The mixture A₅B₄C₃ in a one-dimensional trap, with contact forces

Five bosons A of mass 1, four bosons B of mass 1 and three bosons C of mass 1 move in ℝ, each with p²/2m + ½mx² (ħ = ω = 1). A pair at distance r has V = −0.1δ(r) for AA, V = 0.2δ(r) for AB, V = −0.4δ(r) for AC, V = 0.1δ(r) for BB, V = 0.2δ(r) for BC and V = −0.2δ(r) for CC. E is the ground-state energy.

Bounds, including those on the pairs' levels, are rounded outwards (lower ones down, upper ones up). The gap and percentages come from the printed numbers.

The total mass is 5 + 4 + 3 = 12. Post's identity makes H − 1/2 a sum of pair terms ½wp² + ½kr² + V, with k = mm′/12 and w = (m + m′)²/(12mm′). For gδ(r) the lowest level is η√(wk), where 2Γ(¾ − η/2)/Γ(¼ − η/2) = −γ and γ = g/(w³k)^¼.
pair | number | k | w | √(wk) | γ | η | level ≥
AA | 10 | 1/12 | 1/3 | 0.16667 | −0.424264 | 0.21655 | 0.0360
AB | 20 | 1/12 | 1/3 | 0.1667 | 0.8485 | 0.8506 | 0.1417
AC | 15 | 1/12 | 1/3 | 0.1667 | −1.69706 | −1.3640 | −0.2274
BB | 6 | 1/12 | 1/3 | 0.16667 | 0.42426 | 0.70371 | 0.1172
BC | 12 | 1/12 | 1/3 | 0.1667 | 0.8485 | 0.8506 | 0.1417
CC | 3 | 1/12 | 1/3 | 0.1667 | −0.8485 | −0.1728 | −0.0289
So E ≥ 0.5 + 10 × 0.0360 + 20 × 0.1417 − 15 × 0.2274 + 6 × 0.1172 + 12 × 0.1417 − 3 × 0.0289 = 2.5999.

The internal kinetic energy of A₅, B₄ and C₃ can be reshared, since any normalized mix of pᵢ − P/N, pⱼ − P′/N′ and two species' relative momentum is conjugate to r, with P and P′ their total momenta. A share s from N bosons of total mass M gives like pairs w = 4s/M, and n unlike pairs √w = Σ√(s(N − 1)²/Mn) + √((M + M′)²/12MM′n). A gives 0.284 (was 5/12) to AA, 0.087 (was 1/3) to AB and 0.629 (was 1/4) to AC; B gives 0.456 (was 5/12) to AB, 0.27 (was 1/3) to BB and 0.274 (was 1/4) to BC; C gives 0.702 (was 5/12) to AC, 0.058 (was 1/3) to BC and 0.24 (was 1/4) to CC (0.095 s to optimize).
pair | w, rounded down | √(wk) | γ | η | level ≥
AA | 0.284 × 4/5 ≥ 0.22720 | 0.1376 | −0.5656 | 0.0999 | 0.0137
AB | [√(0.087 × 4/25) + √(0.456 × 9/80) + √(27/1600)]² ≥ 0.22503 | 0.1369 | 1.1393 | 0.9277 | 0.1270
AC | [√(0.629 × 16/75) + √(0.702 × 4/45) + √(16/675)]² ≥ 0.59301 | 0.2223 | −1.1017 | −0.4662 | −0.1037
BB | 0.27 × 1 ≥ 0.27000 | 0.1500 | 0.4969 | 0.7323 | 0.1098
BC | [√(0.274 × 3/16) + √(0.058 × 1/9) + √(49/1728)]² ≥ 0.22594 | 0.1372 | 1.13587 | 0.9268 | 0.1271
CC | 0.24 × 4/3 ≥ 0.32000 | 0.1633 | −0.8749 | −0.2011 | −0.0329
Now E ≥ 0.5 + 10 × 0.0137 + 20 × 0.1270 − 15 × 0.1037 + 6 × 0.1098 + 12 × 0.1271 − 3 × 0.0329 = 3.7068.

From above take exp(−½Σar²), with a = 0.13 for AA, 0.044 for AB, 0.21 for AC, 0.077 for BB, 0.043 for BC and 0.17 for CC. A pair has ⟨r²⟩ = (1/2)R and ⟨δ⟩ = 1/√(πR), where R is its resistance in a network of conductances a. Modes within A have stiffness 5 × 0.13 + 4 × 0.044 + 3 × 0.21 = 1.456, within B have stiffness 5 × 0.044 + 4 × 0.077 + 3 × 0.043 = 0.657 and within C have stiffness 5 × 0.21 + 4 × 0.043 + 3 × 0.17 = 1.732. Energies are rounded up.
pair | R | (1/4)a(1/m + 1/m′) | (1/4)kR | ⟨V⟩ | all such pairs
AA | 2/1.456 ≈ 1.374 | 0.0650 | 0.0287 | −0.0481 | 0.4560
AB | (4/5)/1.456 + (3/4)/0.657 + 1/1.323 ≈ 2.447 | 0.0220 | 0.0510 | 0.0722 | 2.9040
AC | (4/5)/1.456 + (2/3)/1.732 + 1/3.475 ≈ 1.222 | 0.1050 | 0.0255 | −0.2041 | −1.1040
BB | 2/0.657 ≈ 3.044 | 0.0385 | 0.0635 | 0.0324 | 0.8064
BC | (3/4)/0.657 + (2/3)/1.732 + 1/1.204 ≈ 2.357 | 0.0215 | 0.0492 | 0.0735 | 1.7304
CC | 2/1.732 ≈ 1.1547 | 0.0850 | 0.0241 | −0.1050 | 0.0123
With the centre of mass, E ≤ 5.3051.

So 3.7068 ≤ E ≤ 5.3051. The gap 1.5983 is 25% of the trial state's Σ|⟨V⟩| = 6.38, and resharing closed 41% of Post's. Gaussians of the unrounded widths overshoot the reshared levels by totals of 0.0825 for AA, 0.3839 for AB, 0.6961 for AC, 0.0496 for BB, 0.2348 for BC and 0.0638 for CC, leaving 0.0876 for the trial state's extra kinetic energy and rounding. Attraction wins, as E is below the free 6.

Changing only AB gives:
V for AB | A's share to AB | Post | reshared | upper
−0.2δ(r) | 0.249 | −0.813 | 0.233 | 2.048
0.1δ(r) | 0.069 | 2.109 | 3.252 | 4.558
0.4δ(r) | 0.13 | 3.225 | 4.261 | 6.671